Concavity between exact solutions for a quadratic-plus-sextic potential in three dimensions

(a) A particle in three dimensions has H = −∇² + V with V = 4r⁶ − 22r² (ħ²/2m = 1). E₀ is its lowest energy. Enclose E₀ using nearby potentials whose lowest states are known in closed form.
(b) A particle in three dimensions has H = −∇² + V with V = 4r⁶ − 26r² (ħ²/2m = 1). E₀ is its lowest energy with angular momentum ℓ = 1. The rest is as in (a).
(c) A particle in three dimensions has H = −∇² + V with V = 4r⁶ − 34r² (ħ²/2m = 1). E₀ is its lowest energy with angular momentum ℓ = 3. The rest is as in (a).

Bounds, including those on roots, are rounded outwards (lower ones down, upper ones up). Gaps and percentages come from the rounded numbers as printed.

(a) The ground state has no node, so work among radial states. Here ∇²ψ = ψ″ + 2ψ′/r, with weight r².

Let λ be the coefficient of r² in V, here −22. The lowest level E(λ) is a minimum of linear functions, so it is concave. With φ = e^(−r⁴/2),
  Hφ = [(λ + 10)r²]φ
  H(r²φ) = [(λ + 18)r⁴ − 6]φ
  H(r⁴φ) = [(λ + 26)r⁶ − 20r²]φ
  H(r⁶φ) = [(λ + 34)r⁸ − 42r⁴]φ
At λ = −8N − 10, H keeps polynomials of degree N in r², times φ. The N + 1 eigenfunctions so found have at most N nodes, so they are the lowest.

N = 0, λ = −10: E = 0.

N = 1, λ = −18: the matrix [[0, −6], [−8, 0]] has the characteristic polynomial E² − 48, with lowest root −4√3, between −6.9283 and −6.9282.

N = 2, λ = −26: the matrix [[0, −6, 0], [−16, 0, −20], [0, −8, 0]] has the characteristic polynomial E(E − 16)(E + 16), with lowest root −16.

N = 3, λ = −34: the matrix [[0, −6, 0, 0], [−24, 0, −20, 0], [0, −16, 0, −42], [0, 0, −8, 0]] has the characteristic polynomial E⁴ − 800E² + 48384, with lowest root between −27.0941 and −27.094.

The chord from N = 1 to 2 lies under the curve, so E₀ ≥ (1/2)(−6.9283) + (1/2)(−16) ≥ −11.4642. The chord from N = 3 to 2, continued, lies over it: E₀ ≤ (3/2)(−16) − (1/2)(−27.0941) ≤ −10.4529. The chord from N = 0 to 1, continued, lies over it: E₀ ≤ (3/2)(−6.9282) ≤ −10.3923.

A rough trial state does no better. Take ψ = φ = r³ e^(−2r²), so that ψ′/φ = 3/r − 4r. Averaging over the normalized φ², ⟨rⁿ⁺²⟩/⟨rⁿ⟩ = (n + 9)/8, so ⟨1/r²⟩ = 8/7, ⟨r²⟩ = 9/8 and ⟨r⁶⟩ = 1287/512. Then
  kinetic = ⟨16r² − 24 + 9/r²⟩ = 18 − 24 + 72/7 = 30/7
  potential = ⟨4r⁶ − 22r²⟩ = 1287/128 − 99/4 = −1881/128
and E₀ ≤ 30/7 − 1881/128 = −9327/896 < −10.4095.

So −11.4642 ≤ E₀ ≤ −10.4529, a gap of 12% of the zero-point energy (8.66). Numerically (uncertified) E₀ ≈ −11.19683. On the same scale the lower bound misses it by 3.1%, and the upper bounds −10.4529, −10.3923 and −10.4095 by 8.6%, 9.3% and 9.1%.

(b) Writing ψ = rYf(r), with Y a spherical harmonic, makes f a radial function in 5 dimensions, with ∇²f = f″ + 4f′/r and weight r⁴.

Let λ be the coefficient of r² in V, here −26. With φ = e^(−r⁴/2),
  Hφ = [(λ + 14)r²]φ
  H(r²φ) = [(λ + 22)r⁴ − 10]φ
  H(r⁴φ) = [(λ + 30)r⁶ − 28r²]φ
  H(r⁶φ) = [(λ + 38)r⁸ − 54r⁴]φ
At λ = −8N − 14, H keeps polynomials of degree N in r², times φ.

N = 0, λ = −14: E = 0.

N = 1, λ = −22: the matrix [[0, −10], [−8, 0]] has the characteristic polynomial E² − 80, with lowest root −4√5, between −8.9443 and −8.9442.

N = 2, λ = −30: the matrix [[0, −10, 0], [−16, 0, −28], [0, −8, 0]] has the characteristic polynomial E(E² − 384), with lowest root −8√6, between −19.596 and −19.5959.

N = 3, λ = −38: the matrix [[0, −10, 0, 0], [−24, 0, −28, 0], [0, −16, 0, −54], [0, 0, −8, 0]] has the characteristic polynomial E⁴ − 1120E² + 103680, with lowest root between −31.9088 and −31.9087.

The chord from N = 1 to 2 lies under the curve, so E₀ ≥ (1/2)(−8.9443) + (1/2)(−19.596) ≥ −14.2702. The chord from N = 3 to 2, continued, lies over it: E₀ ≤ (3/2)(−19.5959) − (1/2)(−31.9088) ≤ −13.4394. The chord from N = 0 to 1, continued, lies over it: E₀ ≤ (3/2)(−8.9442) ≤ −13.4163.

A trial state does better. Take f = φ = r⁴ e^(−5r²/2), so that f′/φ = 4/r − 5r. Averaging over the normalized φ², ⟨rⁿ⁺²⟩/⟨rⁿ⟩ = (n + 13)/10, so ⟨1/r²⟩ = 10/11, ⟨r²⟩ = 13/10 and ⟨r⁶⟩ = 663/200. Then
  kinetic = ⟨25r² − 40 + 16/r²⟩ = 65/2 − 40 + 160/11 = 155/22
  potential = ⟨4r⁶ − 26r²⟩ = 663/50 − 169/5 = −1027/50
and E₀ ≤ 155/22 − 1027/50 = −3711/275 < −13.4945.

So −14.2702 ≤ E₀ ≤ −13.4945, a gap of 6.7% of the height above the bottom of the well (11.5). Numerically (uncertified) E₀ ≈ −14.05683. On the same scale the lower bound misses it by 1.9%, and the upper bounds −13.4394, −13.4163 and −13.4945 by 5.4%, 5.6% and 4.9%.

(c) Writing ψ = r³Yf(r), with Y a spherical harmonic, makes f a radial function in 9 dimensions, with ∇²f = f″ + 8f′/r and weight r⁸.

Let λ be the coefficient of r² in V, here −34. With φ = e^(−r⁴/2),
  Hφ = [(λ + 22)r²]φ
  H(r²φ) = [(λ + 30)r⁴ − 18]φ
  H(r⁴φ) = [(λ + 38)r⁶ − 44r²]φ
  H(r⁶φ) = [(λ + 46)r⁸ − 78r⁴]φ
At λ = −8N − 22, H keeps polynomials of degree N in r², times φ.

N = 0, λ = −22: E = 0.

N = 1, λ = −30: the matrix [[0, −18], [−8, 0]] has the characteristic polynomial (E − 12)(E + 12), with lowest root −12.

N = 2, λ = −38: the matrix [[0, −18, 0], [−16, 0, −44], [0, −8, 0]] has the characteristic polynomial E(E² − 640), with lowest root −8√10, between −25.2983 and −25.2982.

N = 3, λ = −46: the matrix [[0, −18, 0, 0], [−24, 0, −44, 0], [0, −16, 0, −78], [0, 0, −8, 0]] has the characteristic polynomial E⁴ − 1760E² + 269568, with lowest root between −39.8813 and −39.8812.

The chord from N = 1 to 2 lies under the curve, so E₀ ≥ (1/2)(−12) + (1/2)(−25.2983) ≥ −18.6492. The chord from N = 3 to 2, continued, lies over it: E₀ ≤ (3/2)(−25.2982) − (1/2)(−39.8813) ≤ −18.0066. The chord from N = 0 to 1, continued, lies over it: E₀ ≤ (3/2)(−12) ≤ −18.

A rough trial state does no better. Take f = φ = r⁵ e^(−3r²), so that f′/φ = 5/r − 6r. Averaging over the normalized φ², ⟨rⁿ⁺²⟩/⟨rⁿ⟩ = (n + 19)/12, so ⟨1/r²⟩ = 12/17, ⟨r²⟩ = 19/12 and ⟨r⁶⟩ = 3059/576. Then
  kinetic = ⟨36r² − 60 + 25/r²⟩ = 57 − 60 + 300/17 = 249/17
  potential = ⟨4r⁶ − 34r²⟩ = 3059/144 − 323/6 = −4693/144
and E₀ ≤ 249/17 − 4693/144 = −43925/2448 < −17.9432.

So −18.6492 ≤ E₀ ≤ −18.0066, a gap of 3.3% of the height above the bottom of the well (19.7). Numerically (uncertified) E₀ ≈ −18.48686. On the same scale the lower bound misses it by 0.82%, and the upper bounds −18.0066, −18.0000 and −17.9432 by 2.4%, 2.5% and 2.8%.